The first gap of a non-separable two-dimensional optical lattice, without searching the zone

An atom in the infinite continuum has H = −(∂x² + ∂y²) + V, of period 2π in each coordinate, with

V = −C₁ − C₂ − 0.3 C₃
C₁ = cos x
C₂ = cos y
C₃ = cos x cos y

All quantities are dimensionless, and Eₙ(k) is the nth Bloch level. Bound Δ = min E₂(k) − max E₁(k).

Bounds are rounded outwards (lower ones down, upper ones up). Percentages and bounds on Δ come from the printed numbers.

First compare with separable potentials. For factors in [−1, 1], a product falls short of 1 by at most the sum of their shortfalls, and is at most the mean of their squares. Both bounds are exact at the origin:

−1 + cos x + cos y ≤ C₃ ≤ 1/2 + (1/4) cos 2x + (1/4) cos 2y
V ≥ V₋ = −0.15 − cos x − 0.075 cos 2x − cos y − 0.075 cos 2y
V ≤ V₊ = 0.3 − 1.3 cos x − 1.3 cos y

Their bands are sums of one-dimensional bands, whose edges are periodic or antiperiodic levels. Leaving out the constants:

axis | V₋: band 1 starts above | V₋: band 2 starts above | V₊: band 1 ends below
x | −0.393 | 0.613 | −0.554
y | −0.393 | 0.613 | −0.554

So E₁ ≤ 0.3 − 0.554 − 0.554 = −0.808 and, exciting along x, E₂ ≥ −0.15 + 0.613 − 0.393 = 0.07. That proves Δ ≥ 0.878.

Next put walls at x, y = ±π. Every Bloch state is allowed by free (Neumann) walls, and every state within hard (Dirichlet) walls obeys any Bloch condition. So at all k, E₂ is at least the second free level N₂, and E₁ at most the first hard level D₁. The box's states separate by parity. Term by term, V ≥ v = −(1×1 + 1×1 + 0.3×1) = −2.3.

The factor cosⁿ(x/2) vanishes on the walls, and has ⟨−∂x²⟩ = n²/(8n − 4) and ⟨cos hx⟩ = n!²/[(n − h)!(n + h)!]. The product with n = 2 and 2 has kinetic energy 1/3 + 1/3, and ⟨C₁⟩ = 2/3, ⟨C₂⟩ = 2/3 and ⟨C₃⟩ = 4/9. So D₁ ≤ −0.800.

N₂ is the least of the second all-even free level and the other parities' lowest ones. To see how one is bounded, take the lowest that is odd only in y.

function | kinetic energy t | mean square
f₁ = sin(y/2) | 0.25 | 1/2
f₂ = cos x sin(y/2) | 1.25 | 1/4
f₃ = sin(3y/2) | 2.25 | 1/2
f₄ = cos x sin(3y/2) | 3.25 | 1/4
f₅ = cos 2x sin(y/2) | 4.25 | 1/4
f₆ = cos 2x sin(3y/2) | 6.25 | 1/4

C₁f₁ = f₂
C₂f₁ = −(1/2) f₁ + (1/2) f₃
C₃f₁ = −(1/2) f₂ + (1/2) f₄
Vf₁ = 0.5 f₁ − 0.85 f₂ − 0.5 f₃ − 0.15 f₄
C₁f₂ = (1/2) f₁ + (1/2) f₅
C₂f₂ = −(1/2) f₂ + (1/2) f₄
C₃f₂ = −(1/4) f₁ + (1/4) f₃ − (1/4) f₅ + (1/4) f₆
Vf₂ = −0.425 f₁ + 0.5 f₂ − 0.075 f₃ − 0.5 f₄ − 0.425 f₅ − 0.075 f₆

Orthogonal to f₁ and f₂, H ≥ t + v ≥ 2.25 − 2.3 = −0.05. So E = −0.38 is a lower bound if the Schur complement of H − E on f₁ and f₂ is nonnegative. Each other function lowers that by at most the product of its couplings over t + v − E, which leaves 1/2 × [[a, b], [b, c]], with
a = 1.13 − 0.25/0.33 − 0.01125/1.33 ≥ 0.363
c = 1.065 − 0.005625/0.33 − 0.125/1.33 − 0.0903125/2.33 − 0.0028125/4.33 ≥ 0.914
|b| = |−0.425 − 0.0375/0.33 − 0.0375/1.33| ≤ 0.567
As a > 0 and ac ≥ b², this level is at least −0.38. That is no better than the 0.07 from V₋.

In large bases of sines and cosines, Ritz's method and a Schur complement, with V ≥ −2.3 on the omitted functions, give:

walls | first function | its energy | lowest level | second level
free | 1 | 0 | [−0.879, −0.878] | [0.934, 0.935]
free | sin(y/2) | 0.75 | [0.23806, 0.23807] | –
free | sin(x/2) | 0.75 | [0.23806, 0.23807] | –
free | sin(x/2) sin(y/2) | 1.425 | [1.177, 1.178] | –
hard | cos(x/2) cos(y/2) | −0.575 | [−0.83578, −0.83577] | –

So N₂ ≥ 0.23806, from the sin(y/2) level, D₁ ≤ −0.83577, and Δ ≥ 1.07383. Conversely, E₂ ≤ 0.23807 at k = (0, 1/2) and E₁ ≥ −0.83578 at (1/2, 1/2), so Δ ≤ 1.07385. Reflected in the walls, a box's states are Bloch states, and here the walls lose nothing within the precision. Smaller bases, with at least one function for each level, fall short of that upper bound on Δ as follows.

kinetic energy up to | free functions | N₂ ≥ | D₁ ≤ | Δ ≥ | relative shortfall | time
1 | 6 | −1.26 | −0.57 | −0.69 | 164% | 22 ms
2.5 | 13 | −0.01 | −0.81 | 0.80 | 26% | 41 ms
5 | 22 | 0.232 | −0.830 | 1.062 | 1.1% | 23 ms
10 | 39 | 0.23801 | −0.83574 | 1.07375 | 0.0093% | 30 ms

Moving one pair of walls to 0 and 2π gives N₂ ≥ −0.857 and D₁ ≤ 0.272 for x; N₂ ≥ −0.857 and D₁ ≤ 0.272 for y. Each of these fails to separate the bands.